Certified bond orders and charges of an eight-site piece of the triangular lattice in the Hubbard model

The sites, with one orbital each, lie on a triangular grid:

 1   2   3
   4       5
     6   7   8

The 10 nearest-neighbour bonds are 1–2–3, 6–7–8, 1–4, 2–4, 3–5, 4–6, 5–7 and 5–8. The Hamiltonian is H = −t Σ hᵢⱼ + U Σ nᵢ↑nᵢ↓, where hᵢⱼ = Σσ (c†ᵢσ cⱼσ + h.c.) hops along a bond. Here t = −1 and U = 4, so energies are in units of |t|.

Consider the lowest state of this finite lattice model with 10 electrons and total spin S = Sᶻ = 0, or the equal mixture if there are several. We bound its expectation values of 10 local operators X, such as h₂₄, n₁, n₃↑n₃↓ and S₁·S₂. A bond's order is ⟨hᵢⱼ⟩/2.

Bounds are rounded outwards (lower ones down, upper ones up). Ratios and percentages come from the printed numbers.

The one-electron levels are −2, −1.562, −1 (twice), 0, 1, 2 and 2.562, so 10 free electrons close a shell below a gap of 1.000. Site by site, the frontier orbitals are (0.50, 0, −0.50, 0, 0, −0.50, 0, 0.50) at 0 and (0, 0.29, 0.58, −0.29, 0.29, −0.58, −0.29, 0) at 1. A Lanczos vector of spin 0 over 3136 determinants shows that the lowest singlet has ⟨H⟩ ≤ 0.0204, against 1.1305 for the best determinant found, a correlation energy of 1.1101. So that singlet's ⟨X⟩ lies between the least and greatest values over all moments that obey its ceiling on ⟨H⟩, make ⟨A†B⟩ a positive semidefinite matrix, and have ⟨A†Z⟩ = 0 for Z = Σnᵢ − 10 and the total Sᶻ and S⁺. They are also invariant under spin rotations and the four permutations of the sites that preserve H. A and B run over 1, cᵢσ, nᵢ, nᵢ↑nᵢ↓, cᵢ↑cᵢ↓ and the spins Sᵢ and the families below, together with adjoints, spin-rotated images and i ↔ j.

level | added | moments | ⟨H⟩ ≥ | room under the ceiling | room/correlation energy | seconds for all X
1 | nᵢ↓cᵢ↑ on the 8 sites | 96 | −0.6127 | 0.6331 | 57% | 1
2 | Sᶻᵢcⱼ↑ + S⁻ᵢcⱼ↓ on the 10 bonds; Sᶻᵢcₖ↑ + S⁻ᵢcₖ↓ on the 10 pairs i, k two bonds apart | 375 | −0.1167 | 0.1371 | 12% | 5.2
3 | c†ⱼ↓cᵢ↑cᵢ↓ on the 10 bonds; nᵢcⱼ↑ on the 10 bonds; c†c and cc on all 28 pairs (the D, Q and G conditions) | 1049 | −0.0356 | 0.0560 | 5.0% | 46
4 | stationarity conditions, ⟨[H, A†B]⟩ = 0, true of any eigenstate, for A and B of the form cᵢ↑ or nᵢ↓cᵢ↑ | 1049 | −0.0330 | 0.0534 | 4.8% | 42

Each end of each interval on ⟨X⟩ has its own verified certificate.

X | free electrons | level 1 | level 2 | level 3 | level 4 | symmetry-averaged trial state
h₁₂ | −1.152 | [−1.33, −0.71] | [−1.24, −0.96] | [−1.206, −1.037] | [−1.160, −1.087] | −1.142
h₂₃ | −1.152 | [−1.24, −0.51] | [−1.10, −0.68] | [−1.029, −0.757] | [−0.972, −0.813] | −0.897
h₂₄ | −0.955 | [−1.35, −0.26] | [−1.11, −0.61] | [−1.019, −0.714] | [−0.950, −0.789] | −0.872
h₂₄ − h₁₂ | 0.197 | [−0.45, 0.83] | [−0.04, 0.52] | [0.092, 0.417] | [0.178, 0.330] | 0.270
n₁ | 1.477 | [0.95, 1.65] | [1.16, 1.49] | [1.233, 1.433] | [1.296, 1.364] | 1.341
n₃ | 1.144 | [0.92, 1.53] | [1.04, 1.31] | [1.085, 1.253] | [1.136, 1.199] | 1.161
n₁↑n₁↓ | 0.546 | [0.05, 0.66] | [0.22, 0.52] | [0.286, 0.463] | [0.339, 0.404] | 0.383
n₃↑n₃↓ | 0.327 | [0.02, 0.54] | [0.11, 0.35] | [0.147, 0.296] | [0.184, 0.254] | 0.217
S₁·S₂ | −0.124 | [−0.59, 0.59] | [−0.272, −0.129] | [−0.246, −0.167] | [−0.228, −0.181] | −0.207
S₂·S₄ | −0.085 | [−0.61, 0.61] | [−0.22, 0.00] | [−0.167, −0.046] | [−0.141, −0.069] | −0.101

Level 2 proves that the interaction lowers ⟨S₁·S₂⟩. Level 3 proves that ⟨h₂₄⟩ > ⟨h₁₂⟩ and that the interaction lowers ⟨n₃↑n₃↓⟩. Subtracting level 4's intervals of h₂₄ and h₁₂ would give [0.137, 0.371], 1.54 times as wide as bounding the difference itself. Stationarity narrows the intervals by 40% for S₂·S₄ up to 66% for n₁.

A worse trial state raises the ceiling. At level 3 the interval for h₁₂ then grows like this:

ceiling raised by | room | interval | width/√room
0 | 0.0560 | [−1.206, −1.037] | 0.71
0.06 | 0.1160 | [−1.236, −0.992] | 0.72
0.2 | 0.2560 | [−1.280, −0.914] | 0.72
0.8 | 0.8560 | [−1.365, −0.668] | 0.75

From the first row to the third, the width goes as the room to the power 0.51, near the ½ expected if the least energy at fixed ⟨X⟩ is quadratic in ⟨X⟩.